H in an anisotropic trap, m = 2: a two-sided bound from Temple's inequality, and the terms that raise the lower bound

An electron moves at distance r from a charge 1 fixed at the origin, and at distance ρ from the z axis. A harmonic trap centred on the origin has frequency 0.008 along z and 0.025 across. E is the lowest level with angular momentum 2 about the z axis. In atomic units
  H = −∇²/2 + V, with V = −1/r + ρ²/3200 + z²/31250.
The task is to bound E from both sides, without a basis set. Proved bounds are rounded outwards at each step, starting from unrounded values. The window and the final percentages come from the printed energies, and a number after “at most” is rounded up.

The configurations are 0 ≤ ρ ≤ r, and V = −1/r + r²/31250 + 561ρ²/2000000. The lowest state is unique and has no nodes beyond those that its symmetry forces, so it is χ times a function of r and ρ, where χ = (x + iy)². As ∇²χ = 0, ∇²(χf) = χΔf, where Δf = ∇²f + 2∇χ·∇f/χ. Then
  |∇r|² = 1, |∇ρ|² = 1, ∇r·∇ρ = ρ/r, Δr = 6/r, Δρ = 5/ρ.

Let E₁ be the next level among states of this form, or the start of their continuum if there is none. On these states (H − E)(H − E₁) ≥ 0, as no level lies between. For a trial state with mean ⟨H⟩ < E₁ and variance σ² = ⟨H²⟩ − ⟨H⟩², that gives
  ⟨H⟩ − σ²/(E₁ − ⟨H⟩) ≤ E ≤ ⟨H⟩ (Temple's inequality).
E₁ may be replaced by a proved lower bound that is still above ⟨H⟩, but not by a variational estimate, which is too high. So first bound E₁ from below.

Share the kinetic energy between K = −κ∇²/2 − 1/r and L = −η²∇²/2 + ρ²/3200 + z²/31250, with κ + η² = 1.
Take K first. This is hydrogen-like, with levels −1/(2κn²), and among all states with this symmetry there is one with n = 3 below those with n = 4. So its two lowest levels are at least K₀ = −1/(18κ) and K₁ = −1/(32κ).
Now take L. This is an oscillator with frequencies 0.025η across the axis and 0.008η along it. So its two lowest levels are at least L₀ = 0.079η and L₁ = 0.095η.
By Weyl's inequality, E₁ is at least K₁ + L₀ and at least K₀ + L₁. Scan η from 0 to 0.95 in steps of 0.05. Some of the results, including the best, are:
  η | K₁ + L₀ | K₀ + L₁
  0 | −0.0313 | −0.0556
  0.3 | −0.0107 | −0.0326
  0.6 | −0.0015 | −0.0299
  0.9 | −0.0934 | −0.2069
  0.55 | −0.0014 | −0.0274
The best is η = 0.55, which proves E₁ ≥ −0.0014.

So use E₁ ≥ −0.0014. Now take ψ = χP exp(−S). For any function g,
  H(χg exp(−S)) = χ(Wg + ∇S·∇g − Δg/2) exp(−S), with W = V + ΔS/2 − |∇S|²/2.
The variance is the mean square of Hψ/ψ − ⟨H⟩, the deviation of the local energy. Each round shows how much of it lies in a few regions, but chooses its term by scanning a fixed list of 15 terms for P and 3 for S, with S limited to three terms in all. A constant in a denominator is tried at two values, and the better is used. Terms are ranked by the lower bound that they give. The best term, one of the next four, the one with the lowest ⟨H⟩ and a few drawn at random are shortlisted and optimized more thoroughly, and the best of them is kept. A large variational calculation, which is no part of the proof, is done first to set the regions and the constants, to measure gains and to judge when to stop.
The tables below are only computed. Those of the shortlists use unrounded values, and leave out near-ties with the best. For each state that is kept, P is optimized again after S is rounded, and ⟨H⟩ and σ² are enclosed by quadrature with rigorous error bounds.

Start with S = 0.41r and P = 1. The local energy is
  W = 0.23/r − 0.08405 + 0.000032r² + 0.0002805ρ²,
so its mean and variance follow from those of its terms, which are shown rounded:
  term | mean | covariances with the terms so far
  1/r | 0.136667 | 0.003736
  r² | 83.284 | −2.846, 4211
  ρ² | 71.386 | −2.439, 3610, 3397
Then ⟨H⟩ ≈ −0.029928 and σ² ≤ 1.78×10⁻⁴. Temple's correction is at most 1.78×10⁻⁴/0.0285 ≤ 0.00625, which proves −0.03618 ≤ E ≤ −0.02992.

Round 1. Of four regions, which may overlap, those with the most variance are:
  region | probability | share of σ² | mean deviation there
  r > 12 | 14% | 58% | 0.019
  ρ < 4 | 8% | 22% | 0.012
  ρ > 12 | 10% | 57% | 0.026
With S = αr, some shortlisted terms for P have these values of ∇S·∇g − Δg/2:
  g = rρ⁴: −16rρ² − 7ρ⁴/r + 5αρ⁴
  g = ρ⁴/r³: −16ρ²/r³ + 15ρ⁴/r⁵ + αρ⁴/r⁴
  g = 1/(20 + r): 3/(r(20 + r)²) − α/(20 + r)² − 1/(20 + r)³
  g = r²: 2αr − 7
  g = r: α − 3/r
With all the parameters optimized again for each shortlisted term:
  term | its coefficient | ⟨H⟩ | σ² | lower bound
  rρ⁴ in P | −0.00000011 | −0.030368 | 1.32×10⁻⁴ | −0.03492
  ρ⁴/r³ in P | −0.020 | −0.030168 | 1.58×10⁻⁴ | −0.03565
  1/(20 + r) in P | −17 | −0.030986 | 5.60×10⁻⁵ | −0.03288
  r² in P | 0.079 | −0.031230 | 4.06×10⁻⁵ | −0.03259
  r² in S | 0.0070 | −0.031263 | 1.72×10⁻⁵ | −0.03184
  r in P | 0.31 | −0.031034 | 4.95×10⁻⁵ | −0.03270
Keep r² in S. Rounded, S = 0.313r + 0.007r² and P = 1.
Then ⟨H⟩ ≈ −0.0312643 and σ² ≤ 1.72×10⁻⁵. Temple's correction is at most 1.72×10⁻⁵/0.0298 ≤ 5.78×10⁻⁴, which proves −0.031843 ≤ E ≤ −0.031264.

Round 2. Of four regions, which may overlap, those with the most variance are:
  region | probability | share of σ² | mean deviation there
  r > 12 | 8% | 37% | −0.0003
  ρ < 4 | 8% | 6% | −0.0008
  ρ > 12 | 5% | 13% | 0.0040
With S = αr + βr², some shortlisted terms for P have these values of ∇S·∇g − Δg/2:
  g = r² − ρ²: −1 + 2αr − 2αρ²/r + 4βr² − 4βρ²
  g = ρ²: −6 + 2αρ²/r + 4βρ²
  g = 1/(5 + r): 3/(r(5 + r)²) − α/(5 + r)² − 2βr/(5 + r)² − 1/(5 + r)³
  g = ρ²/r: −6/r + 4ρ²/r³ + αρ²/r² + 2βρ²/r
  g = ρ⁴/r³: −16ρ²/r³ + 15ρ⁴/r⁵ + αρ⁴/r⁴ + 2βρ⁴/r³
With all the parameters optimized again for each shortlisted term:
  term | its coefficient | ⟨H⟩ | σ² | lower bound
  r² − ρ² in P | 0.0033 | −0.0314708 | 2.68×10⁻⁶ | −0.031560
  ρ² in P | −0.0019 | −0.0314610 | 2.86×10⁻⁶ | −0.031556
  1/(5 + r) in P | 3.6 | −0.0312666 | 1.60×10⁻⁵ | −0.031804
  ρ² in S | 0.0033 | −0.0314816 | 1.90×10⁻⁶ | −0.031545
  ρ²/r in P | −0.015 | −0.0313996 | 8.68×10⁻⁶ | −0.031689
  ρ⁴/r³ in P | −0.0082 | −0.0313701 | 1.05×10⁻⁵ | −0.031721
Keep ρ² in S. Rounded, S = 0.315r + 0.0039r² + 0.0032ρ² and P = 1.
Then ⟨H⟩ ≈ −0.03148074 and σ² ≤ 1.93×10⁻⁶. Temple's correction is at most 1.93×10⁻⁶/0.0300 ≤ 6.44×10⁻⁵, which proves −0.0315452 ≤ E ≤ −0.0314807.

Round 3. Of four regions, which may overlap, those with the most variance are:
  region | probability | share of σ² | mean deviation there
  r > 12 | 9% | 49% | 0.0009
  ρ < 4 | 8% | 26% | 0.0006
  ρ > 12 | 5% | 37% | 0.0026
With S = αr + βr² + γρ², some shortlisted terms for P have these values of ∇S·∇g − Δg/2:
  g = ρ²/r: −6/r + 4ρ²/r³ + αρ²/r² + 2βρ²/r + 4γρ²/r − 2γρ⁴/r³
  g = ρ⁴: −16ρ² + 4αρ⁴/r + 8βρ⁴ + 8γρ⁴
  g = r²: −7 + 2αr + 4βr² + 4γρ²
  g = ρ²: −6 + 2αρ²/r + 4βρ² + 4γρ²
  g = 1/(5 + r): 3/(r(5 + r)²) − α/(5 + r)² − 2βr/(5 + r)² − 2γρ²/(r(5 + r)²) − 1/(5 + r)³
With all the parameters optimized again for each shortlisted term:
  term | its coefficient | ⟨H⟩ | σ² | lower bound
  ρ²/r in P | 0.0079 | −0.03148670 | 1.31×10⁻⁶ | −0.0315302
  ρ⁴ in P | −0.0000025 | −0.03149115 | 5.54×10⁻⁷ | −0.0315096
  r² in P | 0.0039 | −0.03148592 | 8.35×10⁻⁷ | −0.0315137
  ρ² in P | 0.0041 | −0.03149289 | 1.93×10⁻⁷ | −0.0314993
  1/(5 + r) in P | 3.0 | −0.03148600 | 9.30×10⁻⁷ | −0.0315169
Keep ρ² in P. Rounded, S = 0.327r + 0.003r² + 0.0065ρ² and P = 1 + 0.00405ρ².
Then ⟨H⟩ ≈ −0.031492853 and σ² ≤ 1.95×10⁻⁷. Temple's correction is at most 1.95×10⁻⁷/0.0300 ≤ 6.50×10⁻⁶, which proves −0.03149936 ≤ E ≤ −0.03149285.

Round 4. Of four regions, which may overlap, those with the most variance are:
  region | probability | share of σ² | mean deviation there
  r < 5 | 12% | 14% | 0.00016
  r > 12 | 9% | 41% | 0.00014
  ρ < 4 | 8% | 24% | 0.00014
With S = αr + βr² + γρ², some shortlisted terms for P have these values of ∇S·∇g − Δg/2:
  g = ρ⁶/r⁴: −30ρ⁴/r⁴ + 26ρ⁶/r⁶ + 2αρ⁶/r⁵ + 4βρ⁶/r⁴ + 12γρ⁶/r⁴ − 8γρ⁸/r⁶
  g = ρ⁴/r²: −16ρ²/r² + 11ρ⁴/r⁴ + 2αρ⁴/r³ + 4βρ⁴/r² + 8γρ⁴/r² − 4γρ⁶/r⁴
  g = r²ρ²: −6r² − 11ρ² + 4αrρ² + 8βr²ρ² + 4γr²ρ² + 4γρ⁴
With all the parameters optimized again for each shortlisted term:
  term | its coefficient | ⟨H⟩ | σ² | lower bound
  r² in P | 0.0013 | −0.031493375 | 9.59×10⁻⁸ | −0.03149656
  ρ⁶/r⁴ in P | 0.00027 | −0.031493495 | 1.07×10⁻⁷ | −0.03149706
  ρ⁴/r² in P | 0.00054 | −0.031493492 | 1.06×10⁻⁷ | −0.03149701
  r²ρ² in P | −0.0000033 | −0.031493429 | 1.03×10⁻⁷ | −0.03149687
Keep r² in P, although ρ⁶/r⁴ in P gives a lower ⟨H⟩. Rounded, S = 0.33r + 0.0038r² + 0.0058ρ² and P = 1 + 0.0033ρ² + 0.00126r².
Then ⟨H⟩ ≈ −0.031493367 and σ² ≤ 9.75×10⁻⁸. Temple's correction is at most 9.75×10⁻⁸/0.0300 ≤ 3.25×10⁻⁶, which proves −0.03149662 ≤ E ≤ −0.03149336.

Round 5. Of four regions, which may overlap, those with the most variance are:
  region | probability | share of σ² | mean deviation there
  r < 5 | 12% | 15% | 0.00008
  r > 12 | 8% | 41% | −0.00025
  ρ < 4 | 8% | 21% | 0.00020
With S = αr + βr² + γρ², some shortlisted terms for P have these values of ∇S·∇g − Δg/2:
  g = 1/(20 + r): 3/(r(20 + r)²) − α/(20 + r)² − 2βr/(20 + r)² − 2γρ²/(r(20 + r)²) − 1/(20 + r)³
With all the parameters optimized again for each shortlisted term:
  term | its coefficient | ⟨H⟩ | σ² | lower bound
  r²ρ² in P | −0.0000023 | −0.031493495 | 8.30×10⁻⁸ | −0.03149625
  1/(20 + r) in P | −8.4 | −0.031493767 | 3.87×10⁻⁸ | −0.03149505
  ρ²/r in P | 0.0028 | −0.031493658 | 5.18×10⁻⁸ | −0.03149538
  ρ⁴ in P | 0.0000018 | −0.031493397 | 9.30×10⁻⁸ | −0.03149649
  ρ⁴/r² in P | 0.00038 | −0.031493798 | 5.07×10⁻⁸ | −0.03149548
  ρ⁶/r⁴ in P | 0.00018 | −0.031493773 | 5.38×10⁻⁸ | −0.03149556
Keep 1/(20 + r) in P, although ρ⁴/r² in P gives a lower ⟨H⟩. Rounded, S = 0.37r + 0.0031r² + 0.0053ρ² and P = 1 + 0.00197ρ² + 0.00186r² − 8.6/(20 + r).
Then ⟨H⟩ ≈ −0.031493763 and σ² ≤ 3.93×10⁻⁸. Temple's correction is at most 3.93×10⁻⁸/0.0300 ≤ 1.31×10⁻⁶, which proves −0.03149508 ≤ E ≤ −0.03149376.
Only five rounds were planned, so stop here.

The window is 1.3×10⁻⁶ wide. The large variational calculation gives E ≈ −0.03149406 and E₁ ≤ 0.0254 (computed). So 77% of the window lies below E, and a better bound on E₁ could cut Temple's correction by at most 48%.